Smearing bounds for a quantum plasma of four species

Point charges Z fill space on a rigid background of charge density −3/(4πr_s³), with Coulomb forces, in Hartree units. We bound the ground-state energy per particle, ε, at r_s = 0.02, 0.15, 0.8 and 6.

Species | Fixed share | Z | Mass | Statistics
A | 0.1 | 1 | 1 | Fermi, four flavours
B | 0.4 | 2 | 3 | Fermi, two flavours
C | 0.4 | 3 | 5 | Fermi, two flavours
D | 0.1 | 4 | 8 | Fermi, two flavours

Bounds are rounded outwards (lower ones down, upper ones up) unless marked "about", and each species' trial energy is rounded up. Gaps come from the printed numbers.

Following Lieb and Narnhofer, smear each charge over a radius R, with a share Q(y) of it within yR. By Newton's theorem that lowers the repulsion, and with the self-energies Z²α/R added the electrostatic energy is positive. Here α = (1 + ∫₀¹Q²/y² dy)/2. The background costs ZβR²/(2r_s³) more, with β = ∫₀¹y² dQ. The best R = r_s∛(Zα/β) bounds the potential energy by −cZ^(5/3)/r_s, where c = (3/2)∛(α²β).

(a) The density ∝ (1 + 2y²) has Q = (5/11)y³ + (6/11)y⁵, so Q²/y² = (25/121)y⁴ + (60/121)y⁶ + (36/121)y⁸. Then 2α = 1 + 5/121 + 60/847 + 4/121 = 970/847, and β = 3/11 + 30/77 = 51/77. So ∛(α/β) = 0.9526 and c ≤ 0.9017.

(b) The density ∝ y³(1 + 2y²)(1 − y³) has Q = (66/49)y⁶ + (99/49)y⁸ − (44/49)y⁹ − (72/49)y¹¹, so Q²/y² = (4356/2401)y¹⁰ + (13068/2401)y¹² − (5808/2401)y¹³ + (9801/2401)y¹⁴ − (18216/2401)y¹⁵ + (1936/2401)y¹⁶ − (14256/2401)y¹⁷ + (6336/2401)y¹⁸ + (5184/2401)y²⁰. Then 2α = 1 + 396/2401 + 13068/31213 − 2904/16807 + 3267/12005 − 2277/4802 + 1936/40817 − 792/2401 + 6336/45619 + 1728/16807 = 117760401/100817990, and β = 99/98 + 396/245 − 36/49 − 792/637 = 4131/6370. So ∛(α/β) = 0.9657 and c ≤ 0.9072.

(c) The density ∝ y³(1 + y)(1 − y²) has Q = (84/37)y⁶ + (72/37)y⁷ − (63/37)y⁸ − (56/37)y⁹, so Q²/y² = (7056/1369)y¹⁰ + (12096/1369)y¹¹ − (5400/1369)y¹² − (18480/1369)y¹³ − (4095/1369)y¹⁴ + (7056/1369)y¹⁵ + (3136/1369)y¹⁶. Then 2α = 1 + 7056/15059 + 1008/1369 − 5400/17797 − 1320/1369 − 273/1369 + 441/1369 + 3136/23273 = 3975999/3328039, and β = 63/37 + 56/37 − 252/185 − 504/407 = 1253/2035. So ∛(α/β) = 0.9900 and c ≤ 0.9052.

The uniform ball has α = β = 3/5 and c = 9/10, the best of these. Here ⟨Z^(5/3)⟩ = 0.1 + 0.4 × 3.1748 + 0.4 × 6.2403 + 0.1 × 10.079 = 4.8739, which one radius for all would raise to ∛(⟨Z²⟩²⟨Z⟩) = ∛(6.9² × 2.5) = 4.9190. Ideal Fermi seas bound the kinetic energy by (0.1 × 0.081413 + 0.4 × 0.10855 + 0.4 × 0.065131 + 0.1 × 0.016154)/r_s² = 0.079229/r_s². From above, fermions take the best of a Fermi sea, a polarized one and a polarized determinant of Gaussians on a bcc lattice. The species are either mixed but independent, or apart in neutral domains, and the table has each one's energy per particle.

r_s | 0.02 | 0.15 | 0.8 | 6
ε ≥, uniform balls of one radius | −23.3 | −26.00 | −5.411 | −0.7357
ε ≥, (a) | −21.7 | −25.78 | −5.370 | −0.7303
ε ≥, (b) | −23.1 | −25.96 | −5.404 | −0.7348
ε ≥, (c) | −22.6 | −25.90 | −5.392 | −0.7332
ε ≥, uniform balls with R ∝ ∛Z | −21.3 | −25.73 | −5.360 | −0.7289
A mixed | 197.4 (sea) | 2.79 (sea) | −0.028 (sea) | −0.0307 (crystal)
B mixed | 221.7 (sea) | −1.80 (sea) | −1.467 (crystal) | −0.2771 (crystal)
C mixed | 50.9 (sea) | −15.40 (crystal) | −4.346 (crystal) | −0.6748 (crystal)
D mixed | −94.6 (crystal) | −25.36 (crystal) | −5.532 (crystal) | −0.7881 (crystal)
ε ≤, mixed | 119.4 | −9.13 | −2.881 | −0.4626
A apart | 1722.1 (sea) | 28.52 (sea) | 0.634 (sea) | −0.0474 (polarized)
B apart | 507.4 (sea) | 0.62 (sea) | −1.855 (crystal) | −0.3907 (crystal)
C apart | 122.7 (sea) | −17.43 (crystal) | −5.358 (crystal) | −0.8527 (crystal)
D apart | −93.8 (sea) | −41.96 (crystal) | −9.801 (crystal) | −1.4326 (crystal)
ε ≤, apart | 414.9 | −8.06 | −3.801 | −0.6453
best gap/(0.9⟨Z^(5/3)⟩/r_s) | 64% | 57% | 28% | 11%

With each species in its own neutral domain, the kinetic bound becomes about 0.21040/r_s², so ε ≥ 306.6 at r_s = 0.02. That exceeds the upper bound, so there they don't separate in that way.